Grand potential of free fermions on a three-dimensional net with coordination 4 and 5 at T = 1/4

The infinite net has sites A, B and C in each cell (r₁,r₂,r₃). The bonds are A–B, A–B(0,−1,0), A–B(−1,−1,0), A–C, A–C(0,0,−1), B–C, C–C(1,0,0) and their translates, where a bare letter means cell 0. Spinless fermions hop with the one-particle matrix h, whose elements are −1 on every bond, with site energies 0 on A, B and 2 on C measured from the chemical potential. With Boltzmann's constant 1, bound W = 1/3 − T ln 2 − Ω, where Ω is the grand potential per site.

Bounds are rounded outwards (lower ones down, upper ones up), and the gaps between them come from the printed numbers.

Over h's eigenvalues ε, Ω = ⟨ε⟩/2 − T⟨ln 2cosh(ε/2T)⟩. So W is the mean of g(x) = (1/4) ln cosh(2√x) over the spectrum of x = h². As a sum of T ln(1 + x/ν²) over Matsubara frequencies ν, g has derivatives of alternating sign. The absolute entries of h map the site weights (4, 3, 6) to (21, 18, 35), at most 6 times as much, so x ≤ 36.

Summing the squares in a row of hᵏ gives the diagonal of h²ᵏ.
At A, h²: 5×1² = 5; h⁴: 5² + 2² + 17×1² = 46; h⁶: 13² + 11² + 2×8² + 6² + 4×3² + 6×2² + 42×1² = 556; h⁸: 46² + 36² + 2×24² + 23² + 2×22² + 2×15² + 14² + 4×12² + 3×11² + 2×7² + 2×5² + 2×4² + 9×3² + 20×2² + 71×1² = 8058.
At B, h²: 4×1² = 4; h⁴: 4² + 16×1² = 32; h⁶: 10² + 2×8² + 6² + 2×3² + 3×2² + 40×1² = 334; h⁸: 32² + 2×20² + 19² + 14² + 3×12² + 7×11² + 2×10² + 2×4² + 6×3² + 23×2² + 64×1² = 4102.
At C, h²: 2² + 5×1² = 9; h⁴: 9² + 2×4² + 2² + 19×1² = 136; h⁶: 30² + 2×21² + 13² + 11² + 10² + 2×6² + 4×3² + 8×2² + 38×1² = 2350; h⁸: 136² + 2×85² + 2×37² + 36² + 2×24² + 3×23² + 2×22² + 2×20² + 19² + 3×12² + 4×11² + 4×9² + 2×8² + 2×5² + 4×4² + 5×3² + 23×2² + 67×1² = 43534.

For k = 0, 1, …, the moments mₖ = ⟨xᵏ⟩ begin 1, 6, 214/3, 1080, 55694/3, 1033868/3, 20167888/3, 406881514/3. The means of (36 − x)xᵏ begin 30, 434/3, 1488, 60946/3, 971116/3, 17051360/3.

A Gauss, Radau or Lobatto rule replaces the spectrum by a few weighted nodes with the same moments up to order K, fixing none, one or both ends of x's range as nodes. The others are the roots of a polynomial that is orthogonal under the weight which vanishes at those ends. The rule integrates a Hermite interpolant of g, whose remainder has one sign, so rules with a node at 0 give lower bounds and the others upper bounds.
K = 1: Lobatto gives (5/6) g(0) + (1/6) g(36), so W ≥ 0.471.
   Gauss gives g(6), so W ≤ 1.052.
K = 2: Radau gives (53/107) g(0) + (54/107) g(107/9), so W ≥ 0.782.
   Radau gives 0.9622 g(217/45) + (53/1403) g(36) ≈ 0.890 + 0.107, so W ≤ 0.997.
K = 3: Lobatto gives 0.4426 g(0) + 0.5470 g(72/7) + (101/9720) g(36) ≈ 0 + 0.782 + 0.029, so W ≥ 0.811.
   Gauss, from the roots of 159x² − 2934x + 6262, gives 0.7385 g(2.463) + 0.2615 g(15.99) ≈ 0.4519 + 0.4775, so W ≤ 0.930.
K = 4: Radau, from the roots of 101x² − 2493x + 11459, gives 0.3234 g(0) + 0.5268 g(6.108) + 0.14978 g(18.575) ≈ 0 + 0.5597 + 0.2968, so W ≥ 0.856.
   Radau, from the roots of 1721x² − 28611x + 52607, gives 0.6914 g(2.105) + 0.30566 g(14.519) + 0.002957 g(36) ≈ 0.3823 + 0.5294 + 0.0084, so W ≤ 0.921.
K = 5: Lobatto, from the roots of 52607x² − 1204850x + 5005217, gives 0.3004 g(0) + 0.51869 g(5.4521) + 0.18004 g(17.451) + 0.0008395 g(36) ≈ 0 + 0.51569 + 0.34485 + 0.00237, so W ≥ 0.862.
   Gauss, from the roots of 344627x³ − 10633848x² + 78355655x − 83783266, gives 0.5441 g(1.284) + 0.3610 g(9.380) + 0.09485 g(20.19) ≈ 0.2154 + 0.4903 + 0.1967, so W ≤ 0.903.

Gaps are relative to the last row's midpoint, W ≈ 0.889, and some odd K are skipped.
K | W ≥ | W ≤ | gap/W
6 | 0.877 | 0.900 | 2.6%
7 | 0.879 | 0.895 | 1.8%
8 | 0.8842 | 0.8938 | 1.1%
10 | 0.8866 | 0.8908 | 0.47%
12 | 0.8877 | 0.8896 | 0.21%
14 | 0.88816 | 0.88902 | 0.097%
These rules and 14 exact moments took 0.4 s. The high-temperature series begins 3 − 214/9 + 384 − 7574384/945 ≈ −7652, with growing terms. Over a range of T, K = 8 gives:
T | W ≥ | W ≤
1 | 0.550335 | 0.550347
1/2 | 0.7507 | 0.7519
1/4 | 0.8842 | 0.8938
1/8 | 0.955 | 0.978
1/16 | 0.991 | 1.021

The derivatives of ½√x tanh(√x/2T) and of √x alternate too. At K = 14, the first gives the energy −0.7082 ≤ ⟨H − μN⟩ ≤ −0.7040 per site, hence for the entropy s = (⟨H − μN⟩ − Ω)/T, 0.079 ≤ s ≤ 0.100. The second gives −0.723 ≤ Ω ≤ −0.709 at T = 0.